¹⁹F in the p1/2–s1/2–d5/2 shell model with a surface delta force, spin 5/2

¹⁹F is modelled as three protons and four neutrons outside an inert ¹²C core, in the finite basis of the orbits 0p1/2, 1s1/2 and 0d5/2 at ε = 0, 3.1 and 3.9 MeV. They interact only through the surface delta force −4πA δ(Ω₁₂), with all radial integrals set to 1 and A = 1.2 MeV for pairs of isospin 0 and 0.8 MeV for isospin 1. Bound E, the lowest of the 606 levels with spin I = 5/2 and either parity.

Bounds are rounded outwards (lower ones down, upper ones up). Gaps come from the printed numbers.

Diagonal elements of the interaction V, in MeV:
p1/2–p1/2, J = 0, 1: −0.80, −1.20
p1/2–s1/2, J = 0, 1: −2.40, −1.60 (T = 0) and 0, −0.53 (T = 1)
p1/2–d5/2, J = 2, 3: −2.40, −1.37 (T = 0) and 0, −0.69 (T = 1)
s1/2–s1/2, J = 0, 1: −0.80, −1.20
s1/2–d5/2, J = 2, 3: −0.96, −2.40 (T = 0) and −0.96, 0 (T = 1)
d5/2–d5/2, J = 0…5: −2.40, −1.95, −0.55, −1.10, −0.23, −1.71
Between J = 0 pairs in p1/2, s1/2, d5/2, V ≈ [−0.80, −0.80, −1.39; −0.80, −0.80, −1.39; −1.39, −1.39, −2.40].

Average over all determinants of protons (p1/2)² (s1/2)¹, neutrons (p1/2)² (s1/2)². Pair counts times means of the unrounded V, isospin 0 then 1, are 3·(−1.200) + 3·(−0.800) for p1/2–p1/2, 3·(−1.800) + 9·(−0.400) for p1/2–s1/2 and 1.5·(−1.200) + 1.5·(−0.800) for s1/2–s1/2. With Σε = 9.3, this centroid, taken without regard to spin, is −8.70.

H is the sum over 21 pairs of V + (ε₁ + ε₂)/6, whose lowest eigenvalues, with their (J, T), are at least −3.089 (0⁺, 1), −2.621 (1⁺, 0), −2.264 (3⁺, 0) and −1.884 (0⁻, 0). So E ≥ 21·(−3.089) ≥ −64.87. By Sasaki's bound one pair state holds at most (7 − 1)/2 = 3 pairs, so filling the multiplets gives E ≥ 9·(−3.089) + 9·(−2.621) + 3·(−2.264) ≥ −58.19.

Minimizing ⟨H⟩ over two-body density matrices that obey necessary conditions gives a lower bound. Coupled to good angular momentum, the matrix has 30 entries, with ⟨I²⟩ = 35/4 (which fixes the spin only on average) and ⟨T²⟩ ≥ 3/4. D, Q and G require ⟨O†O⟩ ≥ 0 for O = aa, a†a† and a†a, and T1 and T2 require ⟨O†O + OO†⟩ ≥ 0 for a†a†a† and a†a†a, in blocks labelled by the rank, parity and isospin of O. Where a row's optimum clearly violates a block not yet imposed, one is named.
conditions | blocks, largest size | E ≥ | gap | violated eigenvalue | time
D | 16, 3 | −48.10 | 766% | G(1⁺, 0): −2.8 | 20 ms
DQ | 32, 3 | −48.01 | 764% | G(1⁺, 0): −2.5 | 30 ms
DG | 36, 3 | −19.41 | 135% | T2(3/2⁺, 1/2): −0.21 | 40 ms
DQG | 52, 3 | −19.41 | 135% | T2(3/2⁺, 1/2): −0.21 | 50 ms
+T1 | 75, 8 | −19.35 | 134% | T2(3/2⁺, 1/2): −0.21 | 90 ms
+T2 | 102, 24 | −16.07 | 62% | – | 0.2 s
From above, diagonalization in the better parity sector (1,183 states, 60 ms) gives −13.25. So −16.07 ≤ E ≤ −13.25 MeV, with the lower bound from the +T2 row, whose own certificate isn't printed. Gaps to that upper bound are shares of 4.55 MeV, the trial state's gain below the centroid.

In the trial state, the DQG certificate's squares make up its gap of 6.16 MeV (G 67%, D 33%). Of its 20 G blocks, these matter most. Listed, from unrounded values, are the lowest eigenvalue at the DQ optimum, the MeV lost if the block is dropped, its squares' value in the trial state, and the main transitions in its leading square.
block | eigenvalue | loss | value | transitions
(1⁺, 0) | −2.50 | 1.8 | 0.53 | 72% d5/2→d5/2, 28% p1/2→p1/2
(1⁻, 0) | −1.87 | 1.3 | 0.49 | 64% s1/2→p1/2, 36% p1/2→s1/2
(3⁻, 0) | −1.01 | 1.0 | 0.58 | 70% d5/2→p1/2, 30% p1/2→d5/2
(1⁺, 1) | −0.53 | 0.96 | 1.17 | 41% d5/2→d5/2, 41% s1/2→s1/2, 18% p1/2→p1/2
(2⁻, 0) | −1.01 | 0.67 | 0.22 | 88% d5/2→p1/2, 12% p1/2→d5/2
(0⁻, 1) | −0.33 | 0.21 | 0.32 | 68% s1/2→p1/2, 32% p1/2→s1/2
(3⁺, 0) | −0.73 | 0.087 | 0.29 | 59% d5/2→s1/2, 36% s1/2→d5/2, 5% d5/2→d5/2
(3⁺, 1) | −0.14 | 0.034 | 0.37 | 49% d5/2→d5/2, 33% d5/2→s1/2, 18% s1/2→d5/2

The orbits' occupations (uncertified), and the number of pairs in the fullest J = 0 isotriplet:
optimum | p1/2 | s1/2 | d5/2 | pairs
DQ | 2.00 | 1.60 | 3.40 | 13.50
DQG | 2.24 | 1.51 | 3.25 | 2.52
+T1 | 2.29 | 1.45 | 3.26 | 2.55
+T2 | 3.18 | 1.41 | 2.41 | 2.56
diagonalization | 3.58 | 1.18 | 2.24 | 2.73

The lowest level of each of these spins, with the same H, has these two lower bounds and upper bound:
I | DQG | +T2 | E ≤
1/2 | −20.16 | −17.00 | −14.03
3/2 | −19.89 | −16.68 | −12.41
5/2 | −19.41 | −16.07 | −13.25
7/2 | −18.70 | −15.14 | −9.85
9/2 | −17.74 | −13.84 | −10.48
11/2 | −16.43 | −12.22 | −8.82
13/2 | −14.69 | −10.23 | −7.59
These figures can't order I = 3/2, 5/2 or 7/2 against I = 1/2. Above the I = 1/2 level, I = 9/2 lies at 0.19 to 6.52, I = 11/2 lies at 1.81 to 8.18 and I = 13/2 lies at 3.80 to 9.41 MeV.